The vertical singlet–triplet gap of 4-borylaniline, by partitioning

4-Borylaniline, C₆H₈BN, is the planar ring C(NH₂)–CH–CH–C(BH₂)–CH–CH, numbered 1 to 6 in that order, with N7 on C1 and B8 on C4. The ring atoms lie on a circle in the yz plane, with z pointing from its centre to C1 and numbers increasing from +z towards +y, and outside bonds are radial (120° angles within substituents). Its bonds, and their symmetric copies, are C1–C2 = 1.42, C2–C3 = 1.39, C3–C4 = 1.42, C1–N7 = 1.37, C4–B8 = 1.53, N–H = 1.01, C–H = 1.09 and B–H = 1.19 Å. Ĥ is the Coulomb Hamiltonian of 8 π electrons (48 more are frozen) in 8 orbitals: π₁² π₂² π₃² π₄² of Hartree–Fock (RHF) in cc-pVDZ, and the 4 virtual π combinations closest to the STO-3G space. Its rounded integrals define a finite-basis problem, not the continuum one. Energies are in mEh, with totals counted from E(RHF) = −311.017 Eh. The Fock levels are π₁ −538 (36% on N7), π₂ −445 (36% on N7), π₃ −341 (27% each on C2 and C6), π₄ −290 (29% on C4), π₅ 173 (45% on B8), π₆ 246 (27% each on C3 and C5), π₇ 329 (38% on B8) and π₈ 485 (24% on C4). Percentages are uncertified weights of orbitals on atoms and, below, of vectors in excitations i → a of the RHF determinant (only the largest are listed). The active orbitals are then relaxed to minimize the mean energy of the two states below (CASSCF), and keep their names.

Bound G = E(triplet) − E(singlet) between the lowest states of each spin in these orbitals (labels in C₂v), from growing sets of perturbatively selected configurations. Bounds are rounded outwards. Widths are taken from the printed bounds; other table entries, intermediate steps and diagnostics use unrounded values.

As an exception, the bounds on G come from the printed bounds on the two energies. The Ritz bound U is rounded up.

Each set starts from the heaviest configuration in its spin's lowest state, as found by an untimed diagonalization. The kept configurations give a Ritz bound U, with residual r. Replacing Ĥ's block among the others by anything smaller gives a lower bound, as a small Schur complement. Two choices are a flat floor q, and a scaled diagonal U + κ(D − U), with D each configuration's mean energy. The best q and κ are found from that whole block, and proved by Cholesky factorizations. For small r, the scaled bound is usually about U − e₂/κ, where e₂ = Σr²/(D − U) is the second-order correction.

The singlet (924 ¹A₁ states) starts from RHF's occupations. Its largest second-order terms are 10.2 (π₃² → π₆²), 8.20 (π₃ π₄ → π₅ π₆) and 4.59 (π₄² → π₅²). With a residual norm of 225.09 and q = 131, the flat bound is 66.66 − √(64.34² + 225.09²) ≈ −167.5.
kept | ms | U | ‖r‖ | q | flat bound | e₂ | κ | scaled bound | state that limits κ
1 | 420 | 2.4 | 225 | 131 | −167.5 | 65.1 | 0.31 | −130.1 | 32% π₄ → π₅
5 | 650 | −18.2 | 202 | 144 | −161.4 | 43.1 | 0.37 | −112.8 | 47% π₄ → π₅
20 | 580 | −41.3 | 159 | 161 | −138.8 | 22.6 | 0.44 | −90.7 | 29% π₄ → π₅
68 | 780 | −62.7 | 83.2 | 185 | −102.5 | 4.83 | 0.51 | −73.8 | 44% π₄ → π₅
182 | 850 | −66.6 | 53.8 | 724 | −70.8 | 1.59 | 0.57 | −69.8 | 3.0% π₁ π₂² → π₅ π₈²
420 | 1600 | −68.32 | 23.5 | 843 | −69.00 | 0.268 | 0.64 | −68.78 | 4.5% π₁ π₂² π₄² → π₅² π₆² π₇
With 182 kept, the scaled bound is 1.2 under the uncertified −68.638, and the flat one 2.2. Plain U − e₂ is no bound: with 1 kept it gives −62.7, above that −68.638.

The triplet (1176 ³A₁ states) starts from π₄ → π₅. Left outside is a state that is 81% π₃ → π₆, too low for a useful κ. With a residual norm of 228.97 and q = 106, the flat bound is 127.45 − √(21.45² + 228.97²) ≈ −102.6.
kept | ms | U | ‖r‖ | q | flat bound | e₂ | κ | scaled bound | state that limits κ
1 | 500 | 149.0 | 229 | 106 | −102.6 | – | – | – | 81% π₃ → π₆
7 | 520 | 123.1 | 202 | 121 | −84.4 | – | – | – | 86% π₃ → π₆
29 | 920 | 103.0 | 181 | 300 | −14.6 | 37.3 | 0.38 | 18.1 | 17% π₄ → π₈
85 | 900 | 80.8 | 145 | 349 | 5.2 | 18.6 | 0.49 | 40.7 | 4.2% π₁ π₂ π₄ → π₆² π₇
227 | 940 | 62.1 | 72.9 | 736 | 53.0 | 3.49 | 0.57 | 55.2 | 2.7% π₁ π₂ π₃ π₄ → π₅ π₆ π₇ π₈
537 | 2100 | 58.7 | 34.0 | 885 | 57.0 | 0.640 | 0.64 | 57.5 | 4.3% π₁ π₂² π₄² → π₅ π₆² π₇²
With 227 kept, the scaled bound is 2.7 under the uncertified 57.859, and the flat one 4.9. Plain U − e₂ is no bound: with 29 kept it gives 65.7, above that 57.859. Ignoring the signs outside the kept 227, as Gershgorin's discs do, would cut κ from 0.57 to −0.95.

Factorizations show that no other symmetry of either spin in this space falls below its bound. Row by row, with the better lower bound, G lies in [−105.0, 279.1], [−66.2, 235.9], [59.4, 193.7], [103.4, 154.6], [121.8, 131.9] and [125.82, 127.48]. The last is [3.423, 3.469] eV, with a width of 1.3% of the uncertified |G| = 126.5 mEh. In this space the singlet is lower, as row 3 is the first to show.